Casimir bounds for a Heisenberg magnet on a graph of eight sites and 15 bonds

Site i has spin sᵢ and spin vector Sᵢ (ħ = 1). Enclose the lowest eigenvalue E₀ of
  (a) H = S₁·S₂ + S₁·S₃ + S₁·S₄ + S₁·S₅ + S₂·S₆ + S₂·S₇ + S₃·S₆ + S₃·S₇ + S₄·S₅ + S₄·S₆ + S₄·S₈ + S₅·S₇ + S₅·S₈ + S₆·S₈ + S₇·S₈, with all spins 3/2
  (b) H = −S₁·S₂ − S₁·S₃ + 2S₁·S₄ + 2S₁·S₅ + 2S₂·S₆ − S₂·S₇ + 2S₃·S₆ − S₃·S₇ + 2S₄·S₅ + 2S₄·S₆ + 2S₄·S₈ + 2S₅·S₇ + 2S₅·S₈ + 2S₆·S₈ + 2S₇·S₈, with all spins 1/2

Bounds are rounded outwards (lower ones down, upper ones up). Percentages come from the rounded numbers as printed.

(a) Giving each term its own lowest eigenvalue, E₀ ≥ −225/4. Larger blocks can do better, and the addition of angular momenta solves some of them.

If the spins of two groups of sites add up to p ≥ q, the scalar product of their spin vectors is at least −q(p + 1). Allowing stars (a site with some of its neighbours), write H as the sum of the left sides in
  (1/2)S₁·(S₂ + S₃ + S₄ + S₅) ≥ −(1/2)·(3/2)·7 = −21/4
  (1/2)S₂·(S₁ + S₆ + S₇) ≥ −(1/2)·(3/2)·(11/2) = −33/8
  (1/2)S₃·(S₁ + S₆ + S₇) ≥ −33/8
  (1/2)S₄·(S₁ + S₅ + S₆ + S₈) ≥ −21/4
  (1/2)S₅·(S₁ + S₄ + S₇ + S₈) ≥ −21/4
  (1/2)S₆·(S₂ + S₃ + S₄ + S₈) ≥ −21/4
  (1/2)S₇·(S₂ + S₃ + S₅ + S₈) ≥ −21/4
  (1/2)S₈·(S₄ + S₅ + S₆ + S₇) ≥ −21/4
The shared terms add up: 1/2 + 1/2 = 1 for S₁·S₂, S₁·S₃, S₁·S₄, S₁·S₅, S₂·S₆, S₂·S₇, S₃·S₆, S₃·S₇, S₄·S₅, S₄·S₆, S₄·S₈, S₅·S₇, S₅·S₈, S₆·S₈, S₇·S₈. So E₀ ≥ −159/4 = −39.75.

Over all pairs of a group with total spin S, Σ Sᵢ·Sⱼ = [S(S+1) − Σ sᵢ(sᵢ+1)]/2. Allowing fully connected groups, write H as the sum of the left sides in
  S₂·(S₁ + S₆ + S₇) ≥ −(3/2)·(11/2) = −33/4
  S₃·(S₁ + S₆ + S₇) ≥ −33/4
  S₁·S₄ + S₁·S₅ + S₄·S₅ ≥ (3/4 − 3·(15/4))/2 = −21/4
  S₄·S₆ + S₄·S₈ + S₆·S₈ ≥ −21/4
  S₅·S₇ + S₅·S₈ + S₇·S₈ ≥ −21/4
So E₀ ≥ −129/4 = −32.25. Allowing bipartite blocks (two groups with every bond between them) gains nothing.

For an upper bound, take the state with
  S₂ + S₃ + S₄ (spin 9/2) and S₁ + S₆ + S₇ (spin 9/2) coupled to spin 0, with scalar product −99/4
  the singlet S₅·S₈ = −15/4
In a group of sites at its largest spin p, Sᵢ acts as sᵢ/p times the group's spin, and an inner bond gives sᵢsⱼ. A bond between separate factors of the state gives ⟨Sᵢᶻ⟩⟨Sⱼᶻ⟩. This gives ⟨H⟩ = −11/4 − 11/4 − 11/4 − 11/4 − 11/4 − 11/4 − 11/4 − 11/4 − 15/4 = −103/4 = −25.75.

Hence −32.25 ≤ E₀ ≤ −25.75, a gap of 25% of the trial energy's depth below the spectrum's mean (at 0).

(b) Term by term, E₀ ≥ −35/2.

Allowing stars, write H as the sum of the left sides in
  −S₁·S₂ ≥ −1/4
  −S₁·S₃ ≥ −1/4
  −S₂·S₇ ≥ −1/4
  −S₃·S₇ ≥ −1/4
  S₁·(S₄ + S₅) ≥ −(1/2)·2 = −1
  S₄·(S₁ + S₅ + S₆ + S₈) ≥ −(1/2)·3 = −3/2
  S₅·(S₁ + S₄ + S₇ + S₈) ≥ −3/2
  S₆·(S₂ + S₃) ≥ −1
  S₆·(S₂ + S₃ + S₄ + S₈) ≥ −3/2
  S₇·(S₅ + S₈) ≥ −1
  S₈·(S₄ + S₅ + S₆ + S₇) ≥ −3/2
Here 1 + 1 = 2 for S₁·S₄, S₁·S₅, S₄·S₅, S₄·S₆, S₄·S₈, S₅·S₇, S₅·S₈, S₂·S₆, S₃·S₆, S₆·S₈, S₇·S₈. So E₀ ≥ −10.

Allowing fully connected groups, write H as the sum of the left sides in
  −S₁·S₂ ≥ −1/4
  −S₁·S₃ ≥ −1/4
  −S₂·S₇ ≥ −1/4
  −S₃·S₇ ≥ −1/4
  2S₆·(S₂ + S₃) ≥ −2·(1/2)·2 = −2
  2[S₁·S₄ + S₁·S₅ + S₄·S₅] ≥ 2(3/4 − 3·(3/4))/2 = −3/2
  2[S₄·S₆ + S₄·S₈ + S₆·S₈] ≥ −3/2
  2[S₅·S₇ + S₅·S₈ + S₇·S₈] ≥ −3/2
So E₀ ≥ −15/2 = −7.5. Allowing bipartite blocks gains nothing.

For an upper bound, take the state with
  S₁ + S₇ (spin 1) and S₅ coupled to spin 1/2 up, with scalar product −1 and ⟨S₁ᶻ⟩ = ⟨S₇ᶻ⟩ = 1/3, ⟨S₅ᶻ⟩ = −1/6
  S₂ + S₃ (spin 1) and S₆ coupled to spin 1/2 up, with scalar product −1 and ⟨S₂ᶻ⟩ = ⟨S₃ᶻ⟩ = 1/3, ⟨S₆ᶻ⟩ = −1/6
  the singlet S₄·S₈ = −3/4
The moments follow from a rule: if spins p and q are coupled to total spin S with Sᶻ = S, the first has the mean z component [S(S+1) + p(p+1) − q(q+1)]/(2S + 2). This gives ⟨H⟩ = −(1/3)·(1/3) − (1/3)·(1/3) + 2·(−1/2) + 2·(−1/2) − (1/3)·(1/3) + 2·(−1/2) − (1/3)·(1/3) + 2·(−3/4) + 2·(−1/2) = −107/18 ≤ −5.9444.

Hence −7.5 ≤ E₀ ≤ −5.9444, a gap of 26% of the trial energy's depth below the spectrum's mean (at 0). Numerically (uncertified) E₀ ≈ −6.5694, so the lower bound has 60% of the slack.